Symmetry sectors of the spin-1/2 XXZ model on a graph of six sites and nine bonds

The bonds ⟨ij⟩ are 1–2, 1–3, 2–3, 2–4, 2–5, 2–6, 3–4, 3–5, 3–6. H = Σ J [SᵢˣSⱼˣ + SᵢʸSⱼʸ + Δ SᵢᶻSⱼᶻ], in the sector whose total Sᶻ is N below its maximum. Enclose the lowest eigenvalue E₀, and find its symmetry, for
  (a) N = 2; J = 4; Δ = 1
  (b) N = 2; J = 4; Δ = −1/2
  (c) N = 2; J = 4 on 2–3 and 8 elsewhere; Δ = 0

Bounds are rounded outwards (lower ones down, upper ones up), and the distance from E₀ to the levels of any other sector is rounded down.

(a) Split the 15 states by their signs under the site swap (1 4)(2 3)(5 6), the site swap (1 5)(2 3)(4 6) and the site swap (1 6)(2 3)(4 5). In a sector, the amplitudes of a few configurations fix the rest, and each row below gives Hψ at one of them.

Sector (+ + +), on ↓↓↑↑↑↑, ↓↑↑↓↑↑, ↓↑↑↑↓↑, ↓↑↑↑↑↓, ↑↓↓↑↑↑: [[1, 2, 2, 2, 2], [8, 1, 0, 0, 0], [8, 0, 1, 0, 0], [8, 0, 0, 1, 0], [16, 0, 0, 0, −7]]. Its characteristic polynomial is x⁵ + 3x⁴ − 102x³ − 106x² + 501x − 297 = (x − 9)(x − 1)²(x + 3)(x + 11). The lowest root is −11.

Sector (+ + −), on ↓↓↑↑↑↑: one level, −3.

Sector (+ − +), on ↓↓↑↑↑↑: one level, −3.

Sector (+ − −), on ↓↓↑↑↑↑, ↓↑↑↓↑↑: [[1, 2], [8, 1]]. Each diagonal entry, less the sizes of the rest of its row, gives the start of a Gershgorin disc: −1, −7. So no level is below −7.

Sector (− + +), on ↓↓↑↑↑↑: one level, −3.

Sector (− + −), on ↓↓↑↑↑↑, ↓↑↑↑↓↑: [[1, 2], [8, 1]]. Gershgorin's discs start at −1, −7. So no level is below −7.

Sector (− − +), on ↓↓↑↑↑↑, ↓↑↑↑↑↓: [[1, 2], [8, 1]]. Gershgorin's discs start at −1, −7. So no level is below −7.

Sector (− − −), on ↓↓↑↑↑↑: one level, −3.

So E₀ = −11, in sector (+ + +). Every level of the other sectors is at least 4.00 higher.

(b) Split the 15 states by their signs under the site swap (1 4)(2 3)(5 6), the site swap (1 5)(2 3)(4 6) and the site swap (1 6)(2 3)(4 5).

Sector (+ + +), on ↓↓↑↑↑↑, ↓↑↑↓↑↑, ↓↑↑↑↓↑, ↓↑↑↑↑↓, ↑↓↓↑↑↑: [[5/2, 2, 2, 2, 2], [8, −1/2, 0, 0, 0], [8, 0, −1/2, 0, 0], [8, 0, 0, −1/2, 0], [16, 0, 0, 0, 7/2]]. Its polynomial is x⁵ − (9/2)x⁴ − (159/2)x³ + (323/4)x² + (2205/16)x + 1251/32 = (x + 1/2)²(x³ − (11/2)x² − (297/4)x + 1251/8). At x = −7.4 − u, x³ − (11/2)x² − (297/4)x + 1251/8 is −(u³ + 27.7u² + 171.43u + 0.579), which has no zero for u ≥ 0, and at x = −7.39 it has the other sign, about 1.13. The factor x + 1/2 vanishes at −1/2 = −0.5. So the lowest root lies between −7.4 and −7.39.

Sector (+ + −), on ↓↓↑↑↑↑: one level, −3/2.

Sector (+ − +), on ↓↓↑↑↑↑: one level, −3/2.

Sector (+ − −), on ↓↓↑↑↑↑, ↓↑↑↓↑↑: [[5/2, 2], [8, −1/2]]. Its polynomial is x² − 2x − 69/4. The lowest root is 1 − √73/2 ≈ −3.2720.

Sector (− + +), on ↓↓↑↑↑↑: one level, −3/2.

Sector (− + −), on ↓↓↑↑↑↑, ↓↑↑↑↓↑: [[5/2, 2], [8, −1/2]]. Its polynomial is that of (+ − −).

Sector (− − +), on ↓↓↑↑↑↑, ↓↑↑↑↑↓: [[5/2, 2], [8, −1/2]]. Its polynomial is that of (+ − −).

Sector (− − −), on ↓↓↑↑↑↑: one level, −3/2.

So −7.4 ≤ E₀ ≤ −7.39, in sector (+ + +). Every level of the other sectors is at least 4.11 higher.

(c) Split the 15 states by their signs under the site swap (1 4)(2 3)(5 6), the site swap (1 5)(2 3)(4 6) and the site swap (1 6)(2 3)(4 5).

Sector (+ + +), on ↓↓↑↑↑↑, ↓↑↑↓↑↑, ↓↑↑↑↓↑, ↓↑↑↑↑↓, ↑↓↓↑↑↑: [[2, 4, 4, 4, 4], [16, 0, 0, 0, 0], [16, 0, 0, 0, 0], [16, 0, 0, 0, 0], [32, 0, 0, 0, 0]]. Its polynomial is x⁵ − 2x⁴ − 320x³ = x³(x² − 2x − 320). The lowest root is 1 − √321 ≈ −16.9165.

Sector (+ + −), on ↓↓↑↑↑↑: one level, −2.

Sector (+ − +), on ↓↓↑↑↑↑: one level, −2.

Sector (+ − −), on ↓↓↑↑↑↑, ↓↑↑↓↑↑: [[2, 4], [16, 0]]. Gershgorin's discs start at −2, −16. So no level is below −16.

Sector (− + +), on ↓↓↑↑↑↑: one level, −2.

Sector (− + −), on ↓↓↑↑↑↑, ↓↑↑↑↓↑: [[2, 4], [16, 0]]. Gershgorin's discs start at −2, −16. So no level is below −16.

Sector (− − +), on ↓↓↑↑↑↑, ↓↑↑↑↑↓: [[2, 4], [16, 0]]. Gershgorin's discs start at −2, −16. So no level is below −16.

Sector (− − −), on ↓↓↑↑↑↑: one level, −2.

So E₀ = 1 − √321 ≈ −16.9165, in sector (+ + +). Every level of the other sectors is at least 0.91 higher.